Choosing N-representability conditions beyond P, Q and G: 9 electrons in 7 orbitals of GeCl at 3.20 Å

GeCl, with its nuclei 3.20 Å apart along z. We keep 9 electrons in 7 atom-centred combinations of ROHF/def2-SVP orbitals of the doublet, and freeze the other 40. They are 1 = s(Ge), 2 = px(Cl), 3 = py(Cl), 4 = p(Ge→Cl), 5 = p(Cl→Ge), 6 = px(Ge), 7 = py(Ge).

H = Σ h_pq E_pq + ½ Σ (pq|rs)(E_pq E_rs − δ_qr E_ps), where E_pq = a_p†a_q + b_p†b_q, and a and b annihilate up and down electrons. Our bounds are for this finite model, defined by these rounded integrals, with h_pq = h_qp, (pq|rs) = (qp|rs) = (rs|pq) and all others zero. All energies are in millihartree.
h11 = −2404, h22 = −3036, h33 = −3036, h44 = −2174, h55 = −3151, h66 = −2022, h77 = −2031, h14 = −211, h15 = 5, h26 = −9, h37 = −3, h45 = −64
(11|11) = 421, (11|22) = 155, (11|33) = 155, (11|44) = 366, (11|55) = 175, (11|66) = 369, (11|77) = 369, (22|22) = 524, (22|33) = 465, (22|44) = 181, (22|55) = 466, (22|66) = 154, (22|77) = 155, (33|33) = 524, (33|44) = 181, (33|55) = 466, (33|66) = 154, (33|77) = 156, (44|44) = 368, (44|55) = 210, (44|66) = 321, (44|77) = 322, (55|55) = 541, (55|66) = 172, (55|77) = 173, (66|66) = 362, (66|77) = 320, (77|77) = 362
(14|14) = 75, (15|15) = 1, (16|16) = 81, (17|17) = 80, (23|23) = 29, (24|24) = 1, (25|25) = 32, (34|34) = 1, (35|35) = 33, (45|45) = 5, (46|46) = 21, (47|47) = 22, (67|67) = 21
(11|14) = −9, (11|15) = 1, (11|26) = −2, (11|37) = −3, (11|45) = −6, (22|14) = 31, (22|15) = −6, (22|26) = −1, (22|37) = −1, (33|14) = 31, (33|15) = −6, (33|37) = −2, (44|14) = 20, (44|15) = 2, (44|37) = −1, (44|45) = 2, (55|14) = 40, (55|15) = −6, (55|26) = 1, (55|45) = 6, (66|14) = 3, (66|15) = −1, (66|26) = −2, (66|37) = −2, (66|45) = −3, (77|14) = 6, (77|15) = −1, (77|26) = −1, (77|37) = −2, (77|45) = −3
(12|16) = −1, (12|25) = −1, (12|46) = 1, (13|17) = −2, (13|35) = −1, (13|47) = 1, (14|15) = −5, (14|26) = 2, (14|37) = 2, (14|45) = 9, (15|45) = 1, (16|24) = 3, (16|25) = 3, (16|46) = 4, (16|56) = −1, (17|34) = 3, (17|35) = 3, (17|47) = 6, (17|57) = −1, (24|46) = 1, (25|46) = 3, (25|56) = 1, (26|45) = 1, (34|47) = 1, (35|47) = 3, (35|57) = 1, (37|45) = 1, (46|56) = −1, (47|57) = −1

How cheaply can we bound the energy E of the lowest doublet to within 2? The variational 2-RDM (two-electron reduced density matrix) lower bound, or bootstrap, is a semidefinite program. Its unknowns are the one- and two-body moments (expectation values), and it minimizes ⟨H⟩ under conditions that the true state meets. The moments that it finds, the minimizer, need not be those of any state. They can be taken real, and averaged over spin rotations and the changes of orbitals' signs that leave H unchanged. For an open shell, averaging over rotations makes the program smaller but the bound weaker. We start with the sum rules ⟨N⟩ = 9, ⟨E_pq N⟩ = 9⟨E_pq⟩ and ⟨S²⟩ = ¾, and with ⟨O†O⟩ ≥ 0 for every O that removes two electrons (the P condition), adds two (Q) or moves one (G). At each step we try further conditions, going on to larger ones, up to a limit, if none gains much. We shortlist them by their results, and from that list keep the cheapest that meets the target, or else the cheapest that gains at least two thirds as much as the best.

For orbital 1, say, α1 = a1†a1, β1 = b1†b1, α1′ = 1 − α1, n1 = E11, m1 = 2 − n1, q1 = n1 − 1, S1 is its spin, and z1, s1 and d1 project on zero, single and double occupation. A configuration lists the number of electrons in each orbital. The upper bound comes from a truncated configuration-interaction (CI) trial state, here multireference CISD (up to two electrons moved from 2220210 or 2221110), at −14424.45. Its main configurations, with their weights rounded down, are 2220210 47.4%, 2221110 43.7%, 2210211 4.5%, 2222010 0.97%, 2120220 0.70%, 0221112 0.67%. We build several such states with the help of full CI, which is affordable here, and pick one with a small error. Full CI also guides the search, by showing how much is left to gain. Numbers are computed in floating point unless they are called proved. Proved bounds are rounded outwards. Unproved energies and gains can be off by 1 in their last digit, as we round them so that they add up. Working uses the printed numbers, an expectation value given without working uses the unrounded moments, and a 0 may be a small number rounded.

Step 1. P, Q and G give −14434.58, which leaves a gap of 10.13. We show a few of the moments, rounded, in units of 10⁻⁴. We mostly pick ones that differ a lot from the trial state's, or that a test below depends on.
moment | meaning | trial state | minimizer
q6 | excess electrons in px(Ge) | 78 | −4044
s6 | px(Ge) singly occupied | 9918 | 5755
z1 | s(Ge) empty | 180 | 387
S1·S6 | spin correlation of s(Ge) and px(Ge) | 2 | 146
S1·S7 | spin correlation of s(Ge) and py(Ge) | −1 | 132
E41² | a pair from s(Ge) to p(Ge→Cl) | −938 | −1723
E61² | a pair from s(Ge) to px(Ge) | 0 | −1421
Against the trial state, the minimizer changes the terms of H that move no electrons by +1.6. Among the others, it saves most on moving a pair from s(Ge) to px(Ge) (−11.5), then a pair from s(Ge) to p(Ge→Cl) (−5.9).

Erdahl's T1 condition is ⟨O†O + OO†⟩ ≥ 0 for any sum O of products of three annihilators. The three-body terms cancel. T2 is like T1, but for products of a creator followed by two annihilators. The negative eigenvalues of the whole T1 matrix, over spin orbitals, add up to −2929 in those units, with most weight on products of the orbitals 146 (12%), 147 (11%), 167 (8%) and 456 (6%). Those of T2 add up to −11878, led by 5†45 (4%), 7†45 (4%), 5†56 (4%) and 1†16 (4%).

To find the numbered tests, we scan thousands of simple inequalities at the minimizer, and pick a few that it breaks, favouring short ones with a large estimated gain. For contrast, we sometimes add one that it meets.

(1) An odd number of electrons in px(Ge) leaves a net spin. With Y = q6 and T = 2 S1 − S6, Y + 2Tz is odd, so its square is at least 1, and averaging over rotations gives 3Y² + 4T² ≥ 3.
⟨Y²⟩ = ⟨1 − s6⟩ = 10000 − 5755 = 4245
⟨T²⟩ = ⟨3 s1 + ¾ s6 − 4 S1·S6⟩ = 3(33) + ¾(5755) − 4(146) ≈ 3831
⟨3Y² + 4T² − 3⟩ = 3(4245) + 4(3831) − 30000 = −1941, which is impossible. The trial state gives 204.

(2) While s(Ge) holds one electron, the other orbitals have spin 0 or 1, to make ½ in all. Then S1·S = ½(S² + S1² − (S − S1)²) is ¾ or −¼. So S1·S ≤ ¾ s1.
⟨S1·S⟩ = ⟨¾ s1 + S1·S2 + S1·S3 + S1·S4 + S1·S5 + S1·S6 + S1·S7⟩ = ¾(33) + (−9) + (−14) + 58 + (−65) + 146 + 132 ≈ 273
⟨¾ s1 − S1·S⟩ = ¾(33) − 273 ≈ −248, which is impossible. The trial state gives 11.9.

Braces limit O to some orbitals. Three sets in braces give the orbitals for each of O's three factors. Doublet or quartet limits O to that spin. We can ask that a few orbitals have a positive reduced density matrix, with only the electron numbers and spins that the other orbitals can complete. Its higher moments are new unknowns, shared with any other condition on those orbitals.
A condition's cost is its number of Lagrange multipliers: one for an equation or inequality, and r(r + 1)/2 for each spin block with r rows, which makes 3724 for P, Q and G. Its least eigenvalue is that of its matrix at the current minimizer, in the moments' units, with a row for each distinct product of operators. Its gain is the rise in the bound when we add it and solve again. A density matrix has a row for each allowed state. Higher moments are chosen to make the least eigenvalue as large as possible, even where kept conditions share them.
To search for good orbitals for a type of condition, we estimate the gains of many choices, solve with up to three of the most promising, and list the best. Other candidates may just take the orbitals of a numbered test. In all we solve with 12 conditions, and list 9.
condition | cost | least eigenvalue | gain
(1) alone | 1 | – | 0.70
(2) alone | 1 | – | 1.53
(2) for every choice of orbitals | 7 | – | 1.53
density matrix of {1,6} | 15 | −69 | 1.10
doublet T2 on {1,4}†{1}{6,7} | 36 | −191 | 2.61
density matrices of {1,4,5}, {1,4,6}, {1,5,6} and {1,6,7} | 416 | −19 | 4.40
T2 on {1,6,7} | 423 | −187 | 1.89
T1 on {1,4}{1,4,5,6}{4,5,6,7} | 510 | −190 | 1.99
quartet T1 | 630 | −15 | 0.01
We keep the density matrices of {1,4,5}, {1,4,6}, {1,5,6} and {1,6,7}, and the gap falls to 5.73.

Step 2.
moment | meaning | trial state | minimizer
q6 | excess electrons in px(Ge) | 78 | −4403
s4 | p(Ge→Cl) singly occupied | 4503 | 4375
s6 | px(Ge) singly occupied | 9918 | 5404
S4·S6 | spin correlation of p(Ge→Cl) and px(Ge) | 447 | 490
E61² | a pair from s(Ge) to px(Ge) | 0 | −1223

The negative eigenvalues of T1 add up to −2227, led by 146 (11%), 147 (11%), 167 (10%) and 177 (6%). Those of T2 add up to −7276, led by 4†45 (5%), 4†47 (4%), 4†46 (4%) and 1†14 (4%).

(3) Let T = S1 + S4 + S5, the spin of s(Ge), p(Ge→Cl) and p(Cl→Ge), and X = s5 − s1 − s4. If just 5 is singly occupied, X = 1 and a spin is left over, so T² ≥ ¾. Otherwise X ≤ 0. So T² ≥ ¾X.
⟨T² − ¾X⟩ = ⟨(3/2) s1 + (3/2) s4 + 2 S1·S4 + 2 S1·S5 + 2 S4·S5⟩ = (3/2)(21) + (3/2)(4375) + 2(−4) + 2(−10) + 2(−3263) = 40, so it holds. The trial state gives 152.

(4) W = 5 S4·S5 − 3 S4·S6 vanishes unless p(Ge→Cl) has an unpaired electron. If only orbital 5 has one too, W ≥ −15/4, and if only 6 has, W ≥ −¾. If both have, W is ½ in the quartet and −4 or 3 in the doublets. So W ≥ −4 s4.
⟨4 s4 + 5 S4·S5 − 3 S4·S6⟩ = 4(4375) + 5(−3263) − 3(490) = −285, which is impossible. The trial state gives 161. Mixing in 285/446 ≈ 64% of the trial state would repair it, so alone it can close at most that much of the gap.

(5) This tests the spins and occupations of p(Ge→Cl), p(Cl→Ge) and px(Ge) with the T2 operators u = b4†a4a5, v = b6†a5a6 and w = b7†a5a7, writing (u,v) for ⟨u†v + vu†⟩.
(u,u) = ⟨α4β4′α5 + α4′β4α5′⟩ = ⟨½ s4 + ⅔ S4·S5⟩ = ½(4375) + ⅔(−3263) ≈ 12.2
(v,v) = ⟨α5α6β6′ + α5′α6′β6⟩ = ⟨½ s6 + ⅔ S5·S6⟩ = ½(5404) + ⅔(−530) ≈ 2349
(w,w) = ⟨α5α7β7′ + α5′α7′β7⟩ = ⟨½ n7 − d7 + ⅔ S5·S7⟩ = ½(5576) − 86 + ⅔(−517) ≈ 2357
(u,v) = ⟨a4†b6†b4a6⟩ = ⟨−⅔ S4·S6⟩ = −⅔(490) ≈ −327
(u,w) = ⟨a4†b7†b4a7⟩ = ⟨−⅔ S4·S7⟩ = −⅔(406) ≈ −271
(v,w) = ⟨−a6†b7†b6a7⟩ = ⟨⅔ S6·S7⟩ = ⅔(215) ≈ 143
For O = 9u + v + w, (O,O) = 81(12.2) + 2349 + 2357 + 18(−327) + 18(−271) + 2(143) ≈ −4784, which is impossible. The trial state gives 3613.

We solve with 14 conditions, and list 10.
condition | cost | least eigenvalue | gain
(4) alone | 1 | – | 0.02
(5) with any coefficients | 6 | −58 | 0.15
doublet T2 on {1,4}†{1}{6,7} | 36 | −54 | 0.23
T1 on {6,7}{1,4,5}{1,4,5} | 192 | −141 | 0.79
density matrices of {1,4,7} and {4,5,6} | 208 | −16 | 1.03
(4) for every choice of orbitals | 210 | – | 0.02
T1 on {1,4,5,7} | 220 | −136 | 0.44
doublet T2 on {4,5}†{6,7}{1,4,5} | 300 | −154 | 0.71
density matrices of all pairs | 315 | −4.1 | 0.01
quartet T1 | 630 | −2.2 | 0.01
The last addition has cut the gain of doublet T2 on {1,4}†{1}{6,7} from 2.61 to 0.23. We keep T1 on {6,7}{1,4,5}{1,4,5}, and the gap falls to 4.94.

Step 3.
moment | meaning | trial state | minimizer
q6 | excess electrons in px(Ge) | 78 | −4725
s6 | px(Ge) singly occupied | 9918 | 5098
z1 | s(Ge) empty | 180 | 236
m1q6 | holes in s(Ge) times excess electrons in px(Ge) | 0 | 162
E61² | a pair from s(Ge) to px(Ge) | 0 | −1283

The negative eigenvalues of T1 add up to −1159, led by 167 (17%), 166 (10%), 177 (10%) and 377 (8%). Those of T2 add up to −4621, led by 4†45 (5%), 1†14 (5%), 1†17 (4%) and 5†45 (4%).

(6) This tests the amplitude for moving an electron from py(Cl) to py(Ge) with the T1 operators u = a1a6b6, v = a1a7b7, w = a1b2a6 and x = a1b3a7.
(u,u) = ⟨α1α6β6 + α1′α6′β6′⟩ = ⟨½ + ½ q6 − ½ s6 − ½ m1q6⟩ = 8
(v,v) = ⟨α1α7β7 + α1′α7′β7′⟩ = ⟨½ m1 + d7 − ½ m1n7⟩ = 5
(w,w) = ⟨α1β2α6 + α1′β2′α6′⟩ = ⟨½ − ¼ m1 − ¼ m2 + ½ q6 + ¼ m1m2 − ¼ m1q6 − ¼ m2q6 − ⅓ S1·S2 + ⅓ S1·S6 − ⅓ S2·S6⟩ = 2483
(x,x) = ⟨α1β3α7 + α1′β3′α7′⟩ = ⟨½ n7 + ¼ m1m3 − ¼ m1n7 − ¼ m3n7 − ⅓ S1·S3 + ⅓ S1·S7 − ⅓ S3·S7⟩ = 2789
(u,v) = ⟨a7†b7†b6a6⟩ = ⟨½ E76²⟩ = 5
(u,w) = ⟨b6†b2α1′ − b6†b2α6⟩ = ⟨−½ E62n6 + ⅓ E62m1 − ⅙ E61E12⟩ = −224
(u,x) = ⟨−a7†b3†b6a6⟩ = ⟨−½ E36E76⟩ = 125
(v,w) = ⟨−a7†b7†b2a6⟩ = ⟨−½ E72E76⟩ = 118
(v,x) = ⟨b7†b3α1′ − b7†b3α7⟩ = ⟨−½ E73n7 + ⅓ E73m1 − ⅙ E71E13⟩ = −228
(w,x) = ⟨a7†b3†b2a6⟩ = ⟨⅓ E32E76 + ⅙ E72E36⟩ = 54
For O = 8u − 8v + w − x, (O,O) = 64(8) + 64(5) + 2483 + 2789 − 128(5) + 16(−224) − 16(125) − 16(118) + 16(−228) − 2(54) = −5764, which is impossible. The trial state gives 7959.

(7) This tests the amplitude for moving an electron from s(Ge) to p(Ge→Cl) with the T2 operators u = b1†a1b7, v = a4†a1a7 and w = b4†a1b7.
(u,u) = ⟨α1β1′β7 + α1′β1β7′⟩ = ⟨½ m1 − z1 − ⅔ S1·S7⟩ = 7
(v,v) = ⟨α1α4′α7 + α1′α4α7′⟩ = ⟨¼ m1 + ¼ n7 + ¼ m1q4 − ¼ m1n7 − ¼ q4n7 − ⅓ S1·S4 + ⅓ S1·S7 − ⅓ S4·S7⟩ = 2180
(w,w) = ⟨α1β4′β7 + α1′β4β7′⟩ = ⟨¼ m1 + ¼ n7 + ¼ m1q4 − ¼ m1n7 − ¼ q4n7 + ⅓ S1·S4 − ⅓ S1·S7 − ⅓ S4·S7⟩ = 2172
(u,v) = ⟨a4†b7†b1a7⟩ = ⟨⅙ E41n7 + ⅓ E71E47⟩ = −198
(u,w) = ⟨b4†b1α1′ − b4†b1β7⟩ = ⟨½ E41m1 − ⅙ E41n7 + ⅙ E71E47⟩ = −129
(v,w) = ⟨a4†b7†b4a7⟩ = ⟨−⅔ S4·S7⟩ = −207
For O = 15u + v + w, (O,O) = 225(7) + 2180 + 2172 + 30(−198) + 30(−129) + 2(−207) = −4297, which is impossible. The trial state gives 2484.

T2′ extends T2 by letting each of its two squares add its own single annihilators, on any of the same orbitals, to O.
We solve with 32 conditions, and list 12. From a long list like this one we also drop some at random, but never the best of all.
condition | cost | least eigenvalue | gain
(7) with any coefficients | 6 | −20 | 0.07
(6) with any coefficients | 10 | −45 | 0.14
T1 on {1}{6,7}{2,3,6,7} | 93 | −85 | 0.34
density matrices of {1,4,7} and {4,5,6} | 208 | −4.8 | 0.48
quartet T1 on {1,3,4,5,6,7} | 210 | −1.7 | 0.00
doublet T2 on {1,4,5}†{1,4}{3,7} | 300 | −64 | 0.31
doublet T2 on {1,4,5}†{4,7}{1,3,7} | 561 | −54 | 0.24
T2′ on {1,4,7} | 606 | −48 | 0.17
T1 on {1,2,3,6,7} | 875 | −91 | 0.39
density matrices of {1,4,5,7} and {1,4,6,7} | 1694 | −2.0 | 1.81
T2′ on {1,4}†{1,4,5}{2,3,6,7} | 2253 | −63 | 0.41
T1 on {1,2,3,4,6,7} | 2695 | −104 | 0.49
We keep the density matrices of {1,4,5,7} and {1,4,6,7}, and the gap falls to 3.13.

Step 4.
moment | meaning | trial state | minimizer
q6 | excess electrons in px(Ge) | 78 | −3230
s6 | px(Ge) singly occupied | 9918 | 6648
E61² | a pair from s(Ge) to px(Ge) | 0 | −854
E54n5 | an electron from p(Ge→Cl) to p(Cl→Ge), times electrons in p(Cl→Ge) | 6714 | 6598
E74E57 | electrons from p(Ge→Cl) to py(Ge) and from py(Ge) to p(Cl→Ge) | −203 | −1803
Against the trial state, the minimizer changes the terms of H that move no electrons by 0.0. Among the others, it saves most on moving a pair from s(Ge) to px(Ge) (−6.9), then an electron from px(Cl) to px(Ge) (−2.3).

The negative eigenvalues of T1 add up to −670, led by 167 (16%), 166 (9%), 266 (8%) and 246 (7%). Those of T2 add up to −1751, led by 5†56 (9%), 4†46 (9%), 4†45 (7%) and 5†45 (7%).

(8) This tests the amplitude for moving an electron from p(Ge→Cl) to p(Cl→Ge) with the T2 operators u = b5†a4a5, v = b4†a4a5, w = b6†a4a6 and x = b7†a4a7.
(u,u) = ⟨α4α5β5′ + α4′α5′β5⟩ = ⟨½ s5 + ⅔ S4·S5⟩ = 57
(v,v) = ⟨α4β4′α5 + α4′β4α5′⟩ = ⟨½ s4 + ⅔ S4·S5⟩ = 39
(w,w) = ⟨α4α6β6′ + α4′α6′β6⟩ = ⟨½ s6 + ⅔ S4·S6⟩ = 3663
(x,x) = ⟨α4α7β7′ + α4′α7′β7⟩ = ⟨½ n7 − d7 + ⅔ S4·S7⟩ = 2234
(u,v) = ⟨b5†b4 − b5†b4α4 − b5†b4α5⟩ = ⟨−½ E54n5 + ½ E54m4⟩ = 4
(u,w) = ⟨−a5†b6†b5a6⟩ = ⟨⅔ S5·S6⟩ = −436
(u,x) = ⟨−a5†b7†b5a7⟩ = ⟨⅔ S5·S7⟩ = −156
(v,w) = ⟨−a5†b6†b4a6⟩ = ⟨−⅙ E54 − ⅙ E54q6 − ⅓ E64E56⟩ = 205
(v,x) = ⟨−a5†b7†b4a7⟩ = ⟨−⅙ E54n7 − ⅓ E74E57⟩ = 85
(w,x) = ⟨−a6†b7†b6a7⟩ = ⟨⅔ S6·S7⟩ = 143
For O = 8u − 5v + w + x, (O,O) = 64(57) + 25(39) + 3663 + 2234 − 80(4) + 16(−436) + 16(−156) − 10(205) − 10(85) + 2(143) = −1886, which is impossible. The trial state gives 2459. So alone it can close at most 1886/4345 ≈ 43% of the gap.

A triangle inequality says that the probabilities of an occupation pattern on three spin orbitals and of its opposite have a nonnegative sum.
We solve with 14 conditions, and list 12.
condition | cost | least eigenvalue | gain
(8) alone | 1 | – | 0.05
density matrices of {1,2,3}, {1,3,5}, {1,3,7} and {4,5,6} | 416 | −6.6 | 0.48
all triangle inequalities | 728 | 5.4 | 0.00
doublet T2 on {1,4,5,6}†{1,4,6}{2,5,6} | 2346 | −74 | 0.24
T2 on {2,4,5,6} | 2380 | −68 | 0.22
T2 on {4,5,6,7} | 2380 | −47 | 0.11
T1 on {1,2,3,4,6,7} | 2695 | −52 | 0.24
all of T1 | 6958 | −58 | 0.51
quartet T2 on {1,2,3,5,6,7}†{1,3,4,5,6,7}{2,3,4,5,6,7} | 8001 | −28 | 0.43
T2 on {1,2,4,5,6,7} | 27531 | −82 | 0.50
T2′ on {1,2,4,5,6,7} | 30201 | −84 | 0.98
T2 on {1,2,3,4,5,6}†{1,2,3,4,5}{1,4,5,6,7} | 36936 | −77 | 0.54
We keep T2′ on {1,2,4,5,6,7}, and the gap falls to 2.15.

Step 5.
moment | meaning | trial state | minimizer
q6 | excess electrons in px(Ge) | 78 | −3805
s6 | px(Ge) singly occupied | 9918 | 6039
z1 | s(Ge) empty | 180 | 197
m1q6 | holes in s(Ge) times excess electrons in px(Ge) | 0 | 83
E61² | a pair from s(Ge) to px(Ge) | 0 | −979

The negative eigenvalues of T1 add up to −369, led by 167 (20%), 166 (14%), 377 (13%) and 177 (12%). Those of T2 add up to −704, led by 1†13 (9%), 1†14 (8%), 1†17 (8%) and 3†37 (5%).

(9) This tests the amplitude for moving an electron from px(Cl) to px(Ge) with the T1 operators u = a1a6b6, v = a1a7b7, w = a1a2b6 and x = a1b2a6.
(u,u) = ⟨α1α6β6 + α1′α6′β6′⟩ = ⟨½ + ½ q6 − ½ s6 − ½ m1q6⟩ = 36
(v,v) = ⟨α1α7β7 + α1′α7′β7′⟩ = ⟨½ m1 + d7 − ½ m1n7⟩ = 32
(w,w) = ⟨α1α2β6 + α1′α2′β6′⟩ = ⟨½ − ¼ m1 − ¼ m2 + ½ q6 + ¼ m1m2 − ¼ m1q6 − ¼ m2q6 + ⅓ S1·S2 − ⅓ S1·S6 − ⅓ S2·S6⟩ = 2941
(x,x) = ⟨α1β2α6 + α1′β2′α6′⟩ = ⟨½ − ¼ m1 − ¼ m2 + ½ q6 + ¼ m1m2 − ¼ m1q6 − ¼ m2q6 − ⅓ S1·S2 + ⅓ S1·S6 − ⅓ S2·S6⟩ = 2943
(u,v) = ⟨a7†b7†b6a6⟩ = ⟨½ E76²⟩ = 5
(u,w) = ⟨−a6†a2α1′ + a6†a2β6⟩ = ⟨½ E62n6 − ⅙ E62m1 − ⅙ E61E12⟩ = 263
(u,x) = ⟨b6†b2α1′ − b6†b2α6⟩ = ⟨−½ E62n6 + ⅓ E62m1 − ⅙ E61E12⟩ = −263
(v,w) = ⟨a7†b7†b6a2⟩ = ⟨½ E72E76⟩ = −95
(v,x) = ⟨−a7†b7†b2a6⟩ = ⟨−½ E72E76⟩ = 95
(w,x) = ⟨−a2†b6†b2a6⟩ = ⟨⅔ S2·S6⟩ = −134
For O = 11u − 5v − w + x, (O,O) = 121(36) + 25(32) + 2941 + 2943 − 110(5) − 22(263) + 22(−263) + 10(−95) − 10(95) − 2(−134) = −2714, which is impossible. The trial state gives 3639. So alone it can close at most 2714/6353 ≈ 43% of the gap.

(10) This tests the amplitude for moving an electron from p(Ge→Cl) to p(Cl→Ge) with the T2 operators u = b1†a1a3, v = b1†a3a5, w = b5†a1a3 and x = b4†a1a3.
(u,u) = ⟨α1β1′α3 + α1′β1α3′⟩ = ⟨½ m1 − z1 + ⅔ S1·S3⟩ = −1, which is already impossible
(v,v) = ⟨β1′α3α5 + β1α3′α5′⟩ = ⟨¼ m1 + ¼ m3 − ¼ m1m3 + ¼ m1q5 − ¼ m3q5 + ⅓ S1·S3 + ⅓ S1·S5 + ⅓ S3·S5⟩ = 159
(w,w) = ⟨α1α3β5′ + α1′α3′β5⟩ = ⟨½ − ¼ m1 − ¼ m3 − ½ q5 + ¼ m1m3 + ¼ m1q5 + ¼ m3q5 + ⅓ S1·S3 + ⅓ S1·S5 + ⅓ S3·S5⟩ = 2239
(x,x) = ⟨α1α3β4′ + α1′α3′β4⟩ = ⟨½ − ¼ m1 − ¼ m3 − ½ q4 + ¼ m1m3 + ¼ m1q4 + ¼ m3q4 + ⅓ S1·S3 + ⅓ S1·S4 + ⅓ S3·S4⟩ = 7236
(u,v) = ⟨−a5†a1β1′ + a5†a1α3′⟩ = ⟨−½ E51m1 + ⅙ E51m3 + ⅙ E53E31⟩ = −30
(u,w) = ⟨−b5†b1 + b5†b1α1′ + b5†b1α3′⟩ = ⟨−½ E51 + ½ E51m1 + ⅓ E51m3 − ⅙ E53E31⟩ = −11
(u,x) = ⟨−b4†b1 + b4†b1α1′ + b4†b1α3′⟩ = ⟨−½ E41 + ½ E41m1 + ⅓ E41m3 − ⅙ E43E31⟩ = −91
(v,w) = ⟨a5†b5†b1a1⟩ = ⟨½ E51²⟩ = −67
(v,x) = ⟨a5†b4†b1a1⟩ = ⟨½ E41E51⟩ = 330
(w,x) = ⟨−b5†b4 + b5†b4α1′ + b5†b4α3′⟩ = ⟨−½ E54 + ⅓ E54m1 + ⅓ E54m3 − ⅙ E51E14 − ⅙ E53E34⟩ = −3632
For O = 18u + 2v + 2w + x, (O,O) = 324(−1) + 4(159) + 4(2239) + 7236 + 72(−30) + 72(−11) + 36(−91) + 8(−67) + 4(330) + 4(−3632) = −3468, which is impossible. The trial state gives 954.

(11) X = n7 − m3, the electrons in py(Cl) and py(Ge) less 2, takes integer values, so X² ≥ X.
⟨X⟩ = ⟨n7 − m3⟩ = 4992 − 608 = 4384
⟨X²⟩ = ⟨m3 + n7 + 2 z3 + 2 d7 − 2 m3n7⟩ = 608 + 4992 + 2(1) + 2(79) − 2(674) = 4412
⟨½X(X − 1)⟩ = ½(4412) − ½(4384) = 14, so it holds. The trial state gives 137.

condition | cost | least eigenvalue | gain
(9) alone | 1 | – | 0.02
(9) with any coefficients | 10 | −18 | 0.02
T2 on {1,4,5}†{3}{1,5} | 99 | −11 | 0.05
density matrices of {1,3,4}, {1,3,5}, {1,3,6} and {1,3,7} | 416 | −3.1 | 0.21
density matrix of {1,3,4,5} | 847 | −0.31 | 0.10
all of T1 | 6958 | −48 | 0.29
T2 on {1,3,4,5,7} | 9150 | −28 | 0.15
We keep the density matrices of {1,3,4}, {1,3,5}, {1,3,6} and {1,3,7}, and the gap falls to 1.94.

These five additions cost 32919, and meet the target. Leaving out each addition in turn would lose 0.00, 0.00, 0.44, 1.09 and 0.21. So the density matrices of {1,4,5}, {1,4,6}, {1,5,6} and {1,6,7}, the costliest that the target can spare, could now be dropped, which would save 416 and leave a gap of 1.94. For comparison, P, Q and G would leave 6.84 with all of T1 at a cost of 6958, or 1.73 with all of T2′ at a cost of 74781.

For the member of the multiplet with Sz = S, which S₊ annihilates, instead of the average over rotations, P, Q and G alone would cost 10675 and leave an energy gap of 4.69.

For the conditions that we kept, the Lagrange multipliers write H as a constant plus terms with nonnegative expectation values (a sum-of-squares certificate, too long to print). Rounding them and the trial state, checking in exact arithmetic and rounding the result outwards proves −14426.39 ≤ E ≤ −14424.44.
Evaluating the certificate in the trial state shows where the remaining gap is, rounded so as to add up: 0.15 in P, 0.24 in Q, 0.35 in G, 0.02 in the density matrices of {1,4,5}, {1,4,6}, {1,5,6} and {1,6,7}, 0.66 in the density matrices of {1,4,5,7} and {1,4,6,7}, 0.49 in T2′ on {1,2,4,5,6,7} and 0.03 in the density matrices of {1,3,4}, {1,3,5}, {1,3,6} and {1,3,7}. The other condition has under 0.01. Full CI gives −14425.26, so 0.81 of the gap is the trial state's own error.